Ground-state conditions on ⟨X⟩ for the transverse-field Ising ferromagnet on the sodalite net, h = 1.2

Spins 1/2 with Pauli matrices X, Y, Z sit on the infinite sodalite net (the edges of packed truncated octahedra). Its 3D cell has six sites (A1 to A6), and A5(0,0,−1) is A5 shifted by (0,0,−1) cells. Each cell's twelve bonds are equivalent, with J = −1: A1–A2, A1–A3, A1–A4, A1–A5(0,0,−1), A2–A3(−1,0,0), A2–A5, A2–A6, A3–A4(0,−1,0), A3–A6(0,−1,−1), A4–A5(1,1,0), A4–A6, A5–A6(0,−1,0).
H = Σ J ZᵢZⱼ − h Σ Xᵢ counts each bond once, with h = 1.2. Bound x, the mean of ⟨X⟩ over the sites, from both sides, for every periodic state that has the least energy per site, e.

Bounds and ranges are rounded outwards (lower ends down, upper ends up). Widths and percentages come from the printed numbers.

Let z be the mean of ⟨ZZ⟩ over the bonds and x that of ⟨X⟩ over the sites. Then e = −2z − 1.2 x. A ground state is stationary, ⟨[H, O]⟩ = 0 for any local O. It is also stable, ⟨P†[H, P]⟩ ≥ 0, as no local operator P can lower its energy (Bratteli–Kishimoto–Robinson). Both conditions are linear in the state, so they survive averaging over symmetries.

Call A1 site 0 and its neighbours A2, A3, A4, A5(0,0,−1) sites 1 to 4. Then
  [H, Z₀]/2i = 1.2 Y₀
  [H, Y₀]/2i = −1.2 Z₀ + X₀Z₁ + X₀Z₂ + X₀Z₃ + X₀Z₄
For P = aZ₀ + ibY₀, stability reads a²(1.2 x) + 2ab(1.2) + b²(1.2 x + 4z) ≥ 0 for all real a and b. So x > 0 and, since |⟨ZZ⟩| ≤ 1, the determinant gives 1.2 x² + 4x ≥ 1.2. That alone proves x ≥ 0.276.
Stationarity of Y₀Z₁, with equivalent strings merged, is
  x + 1.2 ⟨Y₀Y₁⟩ − 1.2 z + 2⟨X₀Z₁Z₂⟩ + ⟨X₀Z₁Z₃⟩ = 0.

Any state bounds e from above. These repeat a unit along the given cell vectors, perhaps with commuting or disjoint gates on top, so that interval arithmetic can evaluate them on the infinite lattice.
optimized unit | repeated by | e ≤
six unentangled spins | (1,0,0) (0,1,0) (0,0,1) | −2.18 + 10⁻⁶
six spins with 12 commuting gates exp(−iθSᶻSᶻ), one a bond, in local axes | (1,0,0) (0,1,0) (0,0,1) | −2.1813
two 12-site clusters | (1,2,1) (1,0,1) (1,0,−1) | −2.1808
one 12-site cluster joined by three 4-site gates | (1,1,0) (1,0,1) (0,1,1) | −2.1813

The matrix ⟨P†Q⟩ over any list of operators is positive semidefinite in every state. A ground state averaged over symmetries keeps its energy, so entries can be equated under translations and 48 point operations, and many vanish or coincide by spin symmetries and time reversal. Optimizing over the remaining entries, or moments, is a semidefinite program, whose dual certificate is verified in interval arithmetic. The list is centred on A1, with 1 included, and reach is the sum of an operator's sites' distances from the centre, in bonds. This positivity uses X, Y, Z to reach 3 (105); H's own bond strings to reach 5 (44); other Pauli strings on bonds to reach 3 (128); products of spins two steps apart to reach 2 (144). Stability uses X, Y, Z to reach 3 (105); bond strings to reach 1 (36). The equations come from those short products O of two listed operators whose commutator needs no new moment. Each row minimizes and maximizes x, and also e where no trial energy is assumed.
row | constraints | moments | equations | x | width, of the possible 2 | e | seconds for x
1 | positivity, and e at most the unentangled state's | 1245 | 0 | 0.273 to 0.340 | 3.4% | ≥ −2.1820 | 6
2 | positivity, and e at most the best trial state's | 1245 | 0 | 0.288 to 0.325 | 1.9% | ≥ −2.1820 | 6
3 | positivity and stationarity, with no trial state | 1245 | 46 | −0.808 to 0.808 | 81% | −2.1819 to 2.1819 | 4
4 | row 3, and stability for P on one site | 1245 | 46 | 0.300 to 0.808 | 25% | −2.1819 to −1.2344 | 6
5 | row 3, and stability for sums of one-site operators | 1303 | 66 | 0.301 to 0.767 | 23% | −2.1819 to −1.3483 | 6
6 | row 5, with bond strings in those sums | 1481 | 114 | 0.304 to 0.753 | 22% | −2.1819 to −1.5104 | 9
7 | row 6 without stationarity | 1481 | 0 | 0.304 to 0.769 | 23% | −2.1820 to −1.4767 | 8
8 | row 6, and e at most the best trial state's | 1481 | 114 | 0.304 to 0.309 | 0.25% | ≥ −2.1819 | 9
9 | row 8 with longer lists | 3270 | 257 | 0.304 to 0.307 | 0.15% | ≥ −2.1816 | 68

Row 9 takes X, Y, Z to reach 4 (207); three-spin products to reach 2 (162) for positivity and X, Y, Z to reach 4 (207) for stability. The trial energy alone (row 2) leaves a window of 0.037, stability and stationarity alone (row 6) leave 0.449, and together (row 8) they leave 0.005. With no wavefunction at all, the conditions prove e ≤ −1.5104, which is weaker than even the unentangled state.

The rows' certificates aren't printed. Row 9 gives the best lower bound on e, and a trial state the best upper one. So −2.1816 ≤ e ≤ −2.1813. Quantum Monte Carlo on 1296 sites at temperature 1/10 gives an uncertified −2.1811 ± 0.0004, which is 0.0002 above the upper bound, but within its error of it.
The result is 0.304 ≤ x ≤ 0.307, from row 9. The unentangled state has 0.300, which is ruled out, and the best trial state has 0.305. Row 8 also bounds other symmetry-averaged means:
mean | proved range
z | 0.905 to 0.908
ZZ on A1–A6 (2 steps apart) | 0.903 to 0.907
ZZ on A1–A5 (2 steps apart) | 0.903 to 0.907
ZZ on A1–A6(1,0,0) (3 steps apart) | 0.902 to 0.907
ZZ on A1–A5(1,0,0) (3 steps apart) | 0.902 to 0.907
ZZ on A1–A2(0,1,0) (4 steps apart) | 0.902 to 0.907

At other fields, row 6 needs no trial state to give:
h | x | e | width of e's range, relative to its lower end
0.45 | 0.112 to 0.630 | −2.0254 to −0.7811 | 61%
0.7 | 0.175 to 0.673 | −2.0615 to −1.0381 | 50%
0.95 | 0.239 to 0.714 | −2.1136 to −1.2782 | 40%
1.45 | 0.370 to 0.790 | −2.2669 to −1.7392 | 23%
1.7 | 0.438 to 0.823 | −2.3691 to −1.9672 | 17%
2.2 | 0.580 to 0.878 | −2.6277 to −2.4256 | 7.7%